A two-dimensional donor in a magnetic field, with a flux line: moment bounds

In effective atomic units H = ½(p + A)² − 1/r in the continuum plane, with A_φ = ½r + 0.25/r and no spin. Enclose E, the lowest level that goes as e^(imφ) with m = −2 and vanishes at the origin.

Bounds are rounded outwards (lower ones down, upper ones up). Gaps and percentages come from the printed numbers.

The radial potential is (49/32)/r² − 1/r − 0.875 + 0.125r². Without the charge, the lowest radial function is g = r^(7/4) exp(−0.25r²), at 0.5. Write E = 0.5 − b. Then b > 0, and dropping the r² term gives b ≤ 955/648.

The true radial function ψ is positive, so μⱼ = ∫rʲgψ dr are moments of a positive measure. Testing the equation against rʲg gives (b + ½j)μⱼ₊₁ = μⱼ + ½j(j + 7/2)μⱼ₋₁. From μ₀ = 1,
  μ₁ = 1/b
  μ₂ = (μ₁ + (9/4)μ₀)/(b + 0.5) = (4 + 9b)/[2b(1 + 2b)]
  μ₃ = (μ₂ + (11/2)μ₁)/(b + 1) = (15 + 31b)/[2b(1 + 2b)(1 + b)]
  μ₄ = (μ₃ + (39/4)μ₂)/(b + 1.5) = (216 + 631b + 351b²)/[4b(1 + 2b)(1 + b)(3 + 2b)]
  μ₅ = (μ₄ + 15μ₃)/(b + 2) = (1566 + 4321b + 2211b²)/[4b(1 + 2b)(1 + b)(3 + 2b)(2 + b)]
  μ₆ = (μ₅ + (85/4)μ₄)/(b + 2.5) = (42984 + 142914b + 122149b² + 29835b³)/[8b(1 + 2b)(1 + b)(3 + 2b)(2 + b)(5 + 2b)]

So every Hankel determinant of the moments is positive. Each is cleared of positive factors here, and solved within the interval left so far.
  μ₀μ₂ − μ₁²: −2 + 9b² > 0, so b ≥ 0.47140.
  μ₁μ₃ − μ₂²: 14 + 34b − 29b² − 81b³ > 0, so b ≤ 0.66469.
  3×3, from μ₀ to μ₄: 24 + 8b − 446b² − 753b³ + 975b⁴ + 2641b⁵ + 1215b⁶ > 0, so b ≥ 0.52349.
  3×3, from μ₁ to μ₅: 1620 + 16404b + 52982b² + 34903b³ − 142452b⁴ − 307938b⁵ − 219950b⁶ − 53217b⁷ > 0, so b ≤ 0.53451.
  4×4, from μ₀ to μ₆: 68688 + 816480b + 3338232b² + 3199928b³ − 16114232b⁴ − 53939424b⁵ − 47141319b⁶ + 59315854b⁷ + 181869363b⁸ + 190054356b⁹ + 102937479b¹⁰ + 28764198b¹¹ + 3269565b¹² > 0, so b ≥ 0.52842.

To illustrate, take b a little off the final result. At b = 0.52, μ₁ to μ₄ are 1.92308, 4.09125, 9.65012 and 24.5247, and the matrix from μ₀ has pivots 1.00, 0.393 and −0.30. At b = 0.54, μ₁ to μ₅ are 1.85185, 3.94409, 9.17485, 23.3479 and 63.3743, and the matrix from μ₁ has pivots 1.85, 0.775 and −0.79. So both are excluded.

Exact root isolation continues this, with abs(b) taken at the last upper bound:
last moment | degree in b | b ≥ | b ≤ | gap/abs(b) | seconds
μ₂ | 2 | 0.4 | 1.5 | 2.1 | <0.001
μ₃ | 3 | 0.47 | 0.67 | 0.38 | 0.001
μ₄ | 6 | 0.52 | 0.67 | 0.28 | 0.002
μ₅ | 7 | 0.523 | 0.535 | 0.023 | 0.004
μ₆ | 12 | 0.5284 | 0.5346 | 0.012 | 0.007
μ₇ | 14 | 0.52842 | 0.52921 | 0.0015 | 0.007
μ₈ | 20 | 0.52883 | 0.52921 | 7.2e-4 | 0.01
μ₉ | 22 | 0.528836 | 0.528894 | 1.1e-4 | 0.02
μ₁₀ | 30 | 0.528868 | 0.528894 | 4.9e-5 | 0.04
μ₁₁ | 33 | 0.5288685 | 0.5288729 | 8.3e-6 | 0.04
μ₁₂ | 42 | 0.5288710 | 0.5288729 | 3.6e-6 | 0.1
μ₁₃ | 45 | 0.52887108 | 0.52887141 | 6.2e-7 | 0.1
So −0.02887141 ≤ E ≤ −0.02887108. First-order theory gives b ≈ √0.5·Γ(9/4)/Γ(11/4) ≈ 0.4981, which understates the binding by 5.8%.